A two-dimensional donor in a magnetic field, with a flux line: moment bounds

In effective atomic units H = ½(p + A)² − 1/r in the continuum plane, with A_φ = r + (1/3)/r and no spin. Enclose E, the lowest level that goes as e^(imφ) with m = −1 and vanishes at the origin.

Bounds are rounded outwards (lower ones down, upper ones up). Gaps and percentages come from the printed numbers.

The radial potential is (2/9)/r² − 1/r − 2/3 + ½r². Without the charge, the lowest radial function is g = r^(2/3) exp(−½r²), at 1. Write E = 1 − b. Then b > 0, and dropping the r² term gives b ≤ 299/147.

The true radial function ψ is positive, so μⱼ = ∫rʲgψ dr are moments of a positive measure. Testing the equation against rʲg gives (b + j)μⱼ₊₁ = μⱼ + ½j(j + 4/3)μⱼ₋₁. From μ₀ = 1,
  μ₁ = 1/b
  μ₂ = (μ₁ + (7/6)μ₀)/(b + 1) = (6 + 7b)/[6b(1 + b)]
  μ₃ = (μ₂ + (10/3)μ₁)/(b + 2) = (26 + 27b)/[6b(1 + b)(2 + b)]
  μ₄ = (μ₃ + (13/2)μ₂)/(b + 3) = (208 + 314b + 91b²)/[12b(1 + b)(2 + b)(3 + b)]
  μ₅ = (μ₄ + (32/3)μ₃)/(b + 4) = (5616 + 7790b + 2001b²)/[36b(1 + b)(2 + b)(3 + b)(4 + b)]
  μ₆ = (μ₅ + (95/6)μ₄)/(b + 5) = (90272 + 154660b + 68412b² + 8645b³)/[72b(1 + b)(2 + b)(3 + b)(4 + b)(5 + b)]

So every Hankel determinant of the moments is positive. Each is cleared of positive factors here, and solved within the interval left so far.
  μ₀μ₂ − μ₁²: −6 + 7b² > 0, so b ≥ 0.92582.
  μ₁μ₃ − μ₂²: 84 + 114b − 20b² − 49b³ > 0, so b ≤ 1.6430.
  3×3, from μ₀ to μ₄: 576 − 936b − 5340b² − 3648b³ + 2866b⁴ + 3469b⁵ + 784b⁶ > 0, so b ≥ 1.1249.
  3×3, from μ₁ to μ₅: 295776 + 1190880b + 1617816b² + 462072b³ − 871900b⁴ − 873238b⁵ − 296731b⁶ − 34692b⁷ > 0, so b ≤ 1.1893.
  4×4, from μ₀ to μ₆: 314406144 + 1620546048b + 2840194368b² + 774705600b³ − 3908349216b⁴ − 5412691584b⁵ − 2001322472b⁶ + 1522616344b⁷ + 2039403488b⁸ + 1008609028b⁹ + 263274719b¹⁰ + 35821492b¹¹ + 1997632b¹² > 0, so b ≥ 1.1566.

To illustrate, take b a little off the final result. At b = 1.15, μ₁ to μ₆ are 0.869565, 0.947085, 1.22084, 1.77756, 2.87375 and 5.04366, and the matrix from μ₀ has pivots 1.00, 0.191, 0.0540 and −0.093. At b = 1.17, μ₁ to μ₇ are 0.854701, 0.931506, 1.19259, 1.73798, 2.79670, 4.91324 and 9.26647, and the matrix from μ₁ has pivots 0.855, 0.177, 0.0500 and −0.20. So both are excluded.

Exact root isolation continues this, with abs(b) taken at the last upper bound:
last moment | degree in b | b ≥ | b ≤ | gap/abs(b) | seconds
μ₂ | 2 | 0.9 | 2.1 | 1.0 | <0.001
μ₃ | 3 | 0.92 | 1.65 | 0.63 | 0.001
μ₄ | 6 | 1.12 | 1.65 | 0.46 | 0.002
μ₅ | 7 | 1.124 | 1.190 | 0.057 | 0.003
μ₆ | 12 | 1.156 | 1.190 | 0.029 | 0.006
μ₇ | 14 | 1.1566 | 1.1630 | 0.0055 | 0.007
μ₈ | 20 | 1.1602 | 1.1630 | 0.0024 | 0.02
μ₉ | 22 | 1.16028 | 1.16086 | 5.0e-4 | 0.02
μ₁₀ | 30 | 1.16063 | 1.16086 | 2.0e-4 | 0.04
μ₁₁ | 33 | 1.160634 | 1.160684 | 4.3e-5 | 0.05
μ₁₂ | 42 | 1.160666 | 1.160684 | 1.6e-5 | 0.1
μ₁₃ | 45 | 1.1606660 | 1.1606701 | 3.5e-6 | 0.1
μ₁₄ | 56 | 1.1606686 | 1.1606701 | 1.3e-6 | 0.2
So −0.1606701 ≤ E ≤ −0.1606686. First-order theory gives b ≈ Γ(7/6)/Γ(5/3) ≈ 1.028, which understates the binding by 11%.